Two spinless fermions in a quartic double well, in one dimension

Two spinless fermions (ħ = m = 1) move in the continuum on the whole line, in the potential v(x) = 0.02x⁴ − 0.08x². They have the Rydberg-dressed repulsion w(r) = 0.5/[1 + (r/2)⁶]. E is the lowest level, and E′ the second level.

Bounds, including those on v and orbital energies, are rounded outwards (lower ones down, upper ones up); a tiny safety margin can shift even round values. Tabulated gaps come from the printed numbers.

Cutting the line at ±6 with Neumann conditions can only lower E, and v ≥ 23.039 outside. With one or two particles out there, their repulsion dropped and the rest bounded as below, the energy is at least 0.082 + 23.039 = 23.121 or 2 × 23.039 = 46.078. So a lower bound for |x| < 6 holds on the whole line, up to 23.121.

Inside the cuts, orbitals 1 to 4 have energies of at least 0.082, 0.417, 0.968, 1.611. Dropping w gives E ≥ 0.082 + 0.417 = 0.499.

A preliminary trial state gives E ≤ 0.66. Bazley's inequality w ≥ P[P(w + c)⁻¹P]⁻¹P − c holds for any projection P and shift c > 0. If P keeps the orbital products with energy under the cutoff 0.66 + c, all others stay at or above 0.66, and a finite matrix gives the bound. For the orbitals (1,2) alone, ⟨w⟩ ≈ 0.300 − 0.124 ≈ 0.176 would become 1/2.358 − 0.3 ≈ 0.124 at c = 0.3. The cutoff 0.96 keeps one state and gives 0.624. The final trial state's main configurations in the first eight orbitals have these uncertified weights.
orbitals | energy | in that matrix's lowest state | in the final trial state
(1,2) | 0.082 + 0.417 = 0.499 | 1.0000 | 0.9770
(2,3) | 0.417 + 0.968 = 1.385 | left out | 0.0197
(1,4) | 0.082 + 1.611 = 1.693 | left out | 0.0023
(3,4) | 0.968 + 1.611 = 2.579 | left out | 0.0007
all others | – | under 0.0005 | 0.0003

Rayleigh–Ritz with walls at ±6 gives upper bounds, and gaps are relative to w's effect, 0.152.
c | cutoff | Neumann states | lower | upper | gap | time
0.3 | 0.96 | 1 | 0.624 | 0.676 | 34% | 50 ms
1 | 1.66 | 3 | 0.6491 | 0.6566 | 4.9% | 50 ms
3 | 3.66 | 11 | 0.65124 | 0.65151 | 0.18% | 50 ms
7 | 7.66 | 32 | 0.651350 | 0.651396 | 0.030% | 60 ms
15 | 15.66 | 92 | 0.6513602 | 0.6513635 | 0.0022% | 70 ms
So 0.6513602 ≤ E ≤ 0.6513635. Even without w, the enclosures of the orbital energies would leave a gap of 2.1×10⁻⁶. The trial state has ⟨w⟩ ≈ 0.129 and largest natural occupations 0.999, 0.999, 0.001, 0.001.

The same method encloses the other states.
state | bound without w (inside the cuts) | main orbitals and weight | lower | upper | minus E
second level | 1.050 | (1,3), 98% | 1.2673317 | 1.2673355 | [0.6159682, 0.6159753]
third level | 1.385 | (2,3), 95% | 1.5732734 | 1.5732773 | [0.9219099, 0.9219171]

Other repulsions give:
w | E | E′ − E
0.05/[1 + (r/2)⁶] | [0.51764, 0.51766] | [0.55756, 0.55760]
0.125/[1 + (r/2)⁶] | [0.54259, 0.54260] | [0.56742, 0.56744]
0.25/[1 + (r/2)⁶] | [0.58170, 0.58171] | [0.58382, 0.58385]
0.75/[1 + (r/2)⁶] | [0.71100, 0.71102] | [0.64621, 0.64624]